Charge transfer with four strictly correlated electrons on 8 sites of a simple cubic lattice

A finite lattice model has four electrons, at most two per site. The sites are A (0,0,0), B (1,0,0), C (1,1,0), D (4,0,0), E (4,1,0), F (5,1,0), G (5,2,0), H (4,1,1). The Coulomb pair energy 36/r is rounded to w = 36, 25, 21, 16, 12, 11, 11, 9, 9, 8, 8, 7, 7 at squared distances r² = 1, 2, 3, 5, 9, 10, 11, 16, 17, 18, 20, 26, 29. A pair on one site has w = 50. For 0 ≤ x ≤ 1 the mean occupations are ρ = A x, B 0.2, C 0.2, D 0.4, E 0.6, F 0.7, G 1.4 − x, H 0.5. A plan is a mixture of configurations (lists of occupied sites) with these means, and V(x) is the least mean repulsion of any plan.

The pair energies are
   A  B  C  D  E  F  G  H
A 50 36 25  9  9  7  7  8
B    50 36 12 11  9  8 11
C       50 11 12  9  9 11
D          50 36 25 16 25
E             50 36 25 36
F                50 36 25
G                   50 21
H                      50

Lower bounds. For a potential u on the sites, let c be the least of repulsion minus summed u over the 266 configurations. Averaging over a plan gives V(x) ≥ c + Σ u_i ρ_i(x), a line of slope u_A − u_G. Each u below is optimal at the stated x, and a configuration that attains c is in brackets.
1. At x = 0, u = (0, 5, 7, 47, 76, 87, 88, 57) has c = 120 − 251 = −131 (AEFG) and Σuρ = 279.4 − 88x, so V ≥ 148.4 − 88x.
2. At x = 1, u = (5, 10, 0, 17, 37, 35, 22, 21) has c = 108 − 87 = 21 (ABEF) and Σuρ = 96.8 − 17x, so V ≥ 117.8 − 17x.
3. Lines 1 and 2 cross at x ≈ 0.43, where u = (0, 5, 7, 45, 66, 63, 49, 49) has c = 102 − 160 = −58 (ADEG) and Σuρ = 197.2 − 49x, so V ≥ 139.2 − 49x.
4. Lines 1 and 3 cross at x ≈ 0.24, where u = (0, 5, 7, 44, 65, 63, 64, 49) has c = 120 − 192 = −72 (AEFG) and Σuρ = 217.2 − 64x, so V ≥ 145.2 − 64x.
5. Lines 2 and 3 cross at x ≈ 0.67, where u = (0, 5, 6, 23, 43, 41, 28, 27) has c = 98 − 90 = 8 (ACEF) and Σuρ = 118.6 − 28x, so V ≥ 126.6 − 28x.
6. Lines 1 and 4 cross at x ≈ 0.13, where u = (0, 5, 7, 44, 73, 71, 72, 57) has c = 120 − 216 = −96 (AEFG) and Σuρ = 242.8 − 72x, so V ≥ 146.8 − 72x.

Upper bounds. At both ends, and wherever the highest line changes, a plan attains it:
x = 0: 0.2 BEFG + 0.2 CEFG + 0.2 DFGH + 0.2 EGGH + 0.1 DFGG + 0.1 DGGH costs 0.2·125 + 0.2·127 + 0.2·148 + 0.2·178 + 0.1·179 + 0.1·149 = 148.4.
Lines 1 and 6, x = 1.6/16 = 0.1: 0.2 BEFG + 0.2 CEFG + 0.2 DFGH + 0.2 DGGH + 0.1 AEFG + 0.1 EGGH costs 0.2·125 + 0.2·127 + 0.2·148 + 0.2·149 + 0.1·120 + 0.1·178 = 139.6.
Lines 6 and 4, x = 1.6/8 = 0.2: 0.2 BEFG + 0.2 CEFG + 0.2 DFGH + 0.2 DGGH + 0.1 AEFG + 0.1 AEGH costs 0.2·125 + 0.2·127 + 0.2·148 + 0.2·149 + 0.1·120 + 0.1·106 = 132.4.
Lines 4 and 3, x = 6/15 = 0.4: 0.3 AEGH + 0.2 BEFG + 0.2 CDFG + 0.2 DFGH + 0.1 AEFG costs 0.3·106 + 0.2·125 + 0.2·106 + 0.2·148 + 0.1·120 = 119.6.
Lines 3 and 5, x = 12.6/21 = 0.6: 0.3 AEGH + 0.2 ADFH + 0.2 BEFG + 0.2 CDFG + 0.1 AEFG costs 0.3·106 + 0.2·99 + 0.2·125 + 0.2·106 + 0.1·120 = 109.8.
Lines 5 and 2, x = 8.8/11 = 0.8: 0.2 ACEF + 0.2 ADFH + 0.2 AEGH + 0.2 BEFG + 0.1 ADFG + 0.1 ADGH costs 0.2·98 + 0.2·99 + 0.2·106 + 0.2·125 + 0.1·100 + 0.1·86 = 104.2.
x = 1: 0.2 ABEF + 0.2 ACEF + 0.2 ADFH + 0.2 AEGH + 0.1 ADFG + 0.1 ADGH costs 0.2·108 + 0.2·98 + 0.2·99 + 0.2·106 + 0.1·100 + 0.1·86 = 100.8.
Mixing neighbouring plans attains it in between, so V is exact throughout. Its greatest sag below its end-to-end chord is 10.04, and relative to that the largest gap was 76% with 2 lines, 25% with 3, 14% with 4 and 5.3% with 5.

At a kink two potentials are optimal, so their difference stops a combination of counts n from fluctuating:
x | slope | in every optimal plan
0.1 | −88 → −72 | 16n(FG) + 3n(DE) = 35
0.2 | −72 → −64 | n(ABCD) = 1
0.4 | −64 → −49 | n(DE) − 15n(G) = −14
0.6 | −49 → −28 | 22n(AB) + 21n(C) + n(G) − n(E) = 22, and also n(ABC) = 1
0.8 | −28 → −17 | n(AB) = 1
For any bias b between −49 and −28, V(x) − bx is least at x = 0.6.